Extinction rate of a population with double branching and drift

Each site of an infinite chain is empty (0) or holds a particle (1). Strings of adjacent sites change as follows:
1 → 0 at rate 1
010 → 111 at rate 1
01 → 10 at rate 0.5
Bound the gap α above the empty state: the supremum of the rates at which the mean particle number decays exponentially from every finite start.

Bounds are rounded outwards (lower ones down, upper ones up). The percentage width comes from the printed bounds.

Let [w] count the occurrences of a pattern w, with * for any site, and let a prime denote the expected rate of change. Empty sites can be eliminated, as in [10] = [1] − [11]. Then
[1]′ = [1] − 4[11] + 2[111]
[11]′ = 2[1] − 6.5[11] + 2.5[1*1] − [1*11] − [11*1] + 2[1111]
[1*1]′ = [1] − 1.5[11] − 3[1*1] + [111] + 2.5[1**1] − 1.5[1*11] − 0.5[11*1] − [1**11] + [1*111] − [11**1] + [111*1]
[111]′ = [1] − 2[11] + 2[1*1] − 4.5[111] + 0.5[11*1] − 2[11*11] + 2[11111]

Lower bounds. These equations need not close. It is enough to find a combination F, at least a multiple of the particle number, with F′ ≤ −γF in every finite configuration; then α ≥ γ.
- F = [1] has F′ = [1] − 4[11] + 2[111]. On the configurations 1, 11, 101, 111, 1001, 1011, 1101, 1111, −F′/F is −1.00, 1.00, −1.00, 1.00, −1.00, 0.33, 0.33, 1.00. In general −F′ + F = 2[11] + 2[011] ≥ 0, which does not show decay.
- F = 2[1] − [11] = [1] + [01] has F′ = −1.5[11] − 2.5[1*1] + 4[111] + [1*11] + [11*1] − 2[1111]. On the configurations 1, 11, 101, 111, 1001, 1011, 1101, 1111, −F′/F is 0, 0.50, 0.63, 0.38, 0, 0.60, 0.60, 0.30. In general −F′ = 0.5[011] + 1.5[101] + [0011] + [0101] ≥ 0, which does not show decay.
- F = 100[1] − 69[11] − 13[1*1] + 25[111] = 43[1] + 32[01] + 13[001] + 12[010] has F′ = −26[1] + 18[11] − 83.5[1*1] + 74.5[111] − 32.5[1**1] + 88.5[1*11] + 88[11*1] − 138[1111] + 13[1**11] − 13[1*111] + 13[11**1] − 50[11*11] − 13[111*1] + 50[11111]. On the configurations 1, 11, 101, 111, 1001, 1011, 1101, 1111, −F′/F is 0.26, 0.26, 0.72, 0.29, 0.42, 0.40, 0.40, 0.29. In general −F′ − 0.25F = 0.25[1] + 0.75[010] + 31.5[0101] + 6[0111] + 7.25[1001] + 31.25[1010] + 0.75[00011] + 13[01001] + 24[01010] + 12.25[10010] ≥ 0, so α ≥ 0.25.

Upper bounds. Ending the process once its particles span more than 3 sites only speeds the decay. The shapes 1, 11, 101, 111 then have the generator G = [[−2,0,0,1], [2,−2.5,0.5,0], [2,0.5,−5,0], [0,2,1,−3.5]]. The vector f = (24, 32, 15, 29) has −Gf = (19, 24.5, 11, 22.5) ≤ 0.792f, so α ≤ 0.792. Widths 2, 4, 6, 9, 12 with f optimized give 2.00, 0.557, 0.414, 0.361, 0.3488 (the last in 4 s).

An F with F′ ≥ −γF likewise gives α ≤ γ. Linear programs over the patterns up to each length, verified in integers, give:
length | α ≥ | α ≤ | seconds
1 | fails (≈ −1.0) | 1.00 | 0.2
2 | none | 0.758 | 0.2
3 | 0.258 | 0.538 | 0.2
4 | 0.324 | 0.440 | 0.3
5 | 0.3399 | 0.393 | 0.4
6 | 0.3440 | 0.372 | 0.7
8 | 0.3451 | 0.3543 | 11

So 0.3451 ≤ α ≤ 0.3488, a width of 1.1% of the upper bound. Of the lengths tried, 3 is the first to prove exponential extinction.